Local energies for the five-state quantum Potts model on two triangles that share a side

The bonds ⟨ij⟩ are 1–2, 1–3, 2–3, 2–4, 3–4. Each site has one of five colours. A bond with equal colours has energy J, and each change of one site's colour has amplitude −h. Enclose the lowest eigenvalue E₀ for
  (a) J = 3 on 2–3 and −3 elsewhere; h = 1
  (b) J = 3; h = 2

Bounds are rounded outwards (lower ones down, upper ones up). Percentages come from the rounded numbers as printed.

(a) No off-diagonal element is positive, so by Perron–Frobenius some ground state is nonnegative and has every symmetry. Up to the site permutations (1 4) and (2 3), and renaming the colours, the amplitudes (with their weights) are ψ₁ on AAAA (5), ψ₂ on AAAB (40), ψ₃ on AABA (40), ψ₄ on AABB (40), ψ₅ on AABC (240), ψ₆ on ABBA (20), ψ₇ on ABBC (60), ψ₈ on ABCA (60), ψ₉ on ABCD (120). The weight w counts the configurations that share an amplitude. H is symmetric for the squared norm Σ wψ², and ⟨H⟩ = Σ wψ(Hψ)/Σ wψ². On the amplitudes, H acts as
  (Hψ)₁ = −9ψ₁ − 8ψ₂ − 8ψ₃
  (Hψ)₂ = −ψ₁ − 6ψ₂ − 2ψ₄ − 6ψ₅ − ψ₆ − 3ψ₇
  (Hψ)₃ = −ψ₁ − 9ψ₃ − 2ψ₄ − 6ψ₅ − ψ₆ − 3ψ₈
  (Hψ)₄ = −2ψ₂ − 2ψ₃ − 6ψ₄ − 12ψ₅
  (Hψ)₅ = −ψ₂ − ψ₃ − 2ψ₄ − 9ψ₅ − ψ₇ − ψ₈ − 4ψ₉
  (Hψ)₆ = −2ψ₂ − 2ψ₃ + 3ψ₆ − 6ψ₇ − 6ψ₈
  (Hψ)₇ = −2ψ₂ − 4ψ₅ − 2ψ₆ − ψ₇ − 4ψ₉
  (Hψ)₈ = −2ψ₃ − 4ψ₅ − 2ψ₆ − 4ψ₈ − 4ψ₉
  (Hψ)₉ = −8ψ₅ − 2ψ₇ − 2ψ₈ − 4ψ₉
The row sums are −25, −19, −22, −22, −19, −13, −13, −16, −16, so E₀ ≥ −25 (Gershgorin).

For any positive ψ, the lowest level is a weighted average of the entry-by-entry ratios Hψ/ψ, as the overlap of ψ with that nonnegative ground state shows. So the least ratio is a lower bound (Barta), while ⟨H⟩ is an upper bound. ψ = (6, 3, 4, 4, 3, 2, 2, 3, 3) gives Hψ = (−110, −58, −79, −74, −59, −38, −36, −48, −46), with ratios of about −18.33, −19.33, −19.75, −18.5, −19.67, −19, −18, −16, −15.33. The least gives E₀ ≥ −79/4 = −19.75, and ⟨H⟩ = (−3300 − 6960 − 12640 − 11840 − 42480 − 1520 − 4320 − 8640 − 16560)/(180 + 360 + 640 + 640 + 2160 + 80 + 240 + 540 + 1080) = −5413/296 ≤ −18.2871.

ψ = (19, 10, 13, 12, 9, 6, 6, 7, 7) gives Hψ = (−355, −181, −241, −226, −169, −106, −102, −130, −126), with ratios of about −18.68, −18.1, −18.54, −18.83, −18.78, −17.67, −17, −18.57, −18. The least gives E₀ ≥ −113/6 ≥ −18.8334, and ⟨H⟩ = (−33725 − 72400 − 125320 − 108480 − 365040 − 12720 − 36720 − 54600 − 105840)/(1805 + 4000 + 6760 + 5760 + 19440 + 720 + 2160 + 2940 + 5880) ≤ −18.4947.

Hence −18.8334 ≤ E₀ ≤ −18.4947, a gap of 3.6% of the trial energy's depth below the best unsymmetrized configuration (at −9). Numerically (uncertified) E₀ ≈ −18.5092, so the lower bound has 96% of the slack.

(b) Now
  (Hψ)₁ = 15ψ₁ − 16ψ₂ − 16ψ₃
  (Hψ)₂ = −2ψ₁ + 3ψ₂ − 4ψ₄ − 12ψ₅ − 2ψ₆ − 6ψ₇
  (Hψ)₃ = −2ψ₁ − 4ψ₄ − 12ψ₅ − 2ψ₆ − 6ψ₈
  (Hψ)₄ = −4ψ₂ − 4ψ₃ + 6ψ₄ − 24ψ₅
  (Hψ)₅ = −2ψ₂ − 2ψ₃ − 4ψ₄ − 9ψ₅ − 2ψ₇ − 2ψ₈ − 8ψ₉
  (Hψ)₆ = −4ψ₂ − 4ψ₃ + 3ψ₆ − 12ψ₇ − 12ψ₈
  (Hψ)₇ = −4ψ₂ − 8ψ₅ − 4ψ₆ − 5ψ₇ − 8ψ₉
  (Hψ)₈ = −4ψ₃ − 8ψ₅ − 4ψ₆ − 8ψ₈ − 8ψ₉
  (Hψ)₉ = −16ψ₅ − 4ψ₇ − 4ψ₈ − 8ψ₉
The row sums are −17, −23, −26, −26, −29, −29, −29, −32, −32, so E₀ ≥ −32.

ψ = (4, 4, 5, 5, 5, 5, 5, 6, 6) gives Hψ = (−84, −116, −134, −126, −153, −153, −149, −176, −172), with ratios of about −21, −29, −26.8, −25.2, −30.6, −30.6, −29.8, −29.33, −28.67. The least gives E₀ ≥ −153/5 = −30.6, and ⟨H⟩ = (−1680 − 18560 − 26800 − 25200 − 183600 − 15300 − 44700 − 63360 − 123840)/(80 + 640 + 1000 + 1000 + 6000 + 500 + 1500 + 2160 + 4320) = −6288/215 ≤ −29.2465.

ψ = (8, 10, 12, 12, 13, 13, 13, 15, 15) gives Hψ = (−232, −294, −336, −328, −385, −385, −381, −444, −440), with ratios of about −29, −29.4, −28, −27.33, −29.62, −29.62, −29.31, −29.6, −29.33. The least gives E₀ ≥ −385/13 ≥ −29.6154, and ⟨H⟩ = (−9280 − 117600 − 161280 − 157440 − 1201200 − 100100 − 297180 − 399600 − 792000)/(320 + 4000 + 5760 + 5760 + 40560 + 3380 + 10140 + 13500 + 27000) ≤ −29.3033.

Hence −29.6154 ≤ E₀ ≤ −29.3033, a gap of 1.1% of the trial energy's depth below the best unsymmetrized configuration (at 0). Numerically E₀ ≈ −29.3138, so the lower bound has 97% of the slack.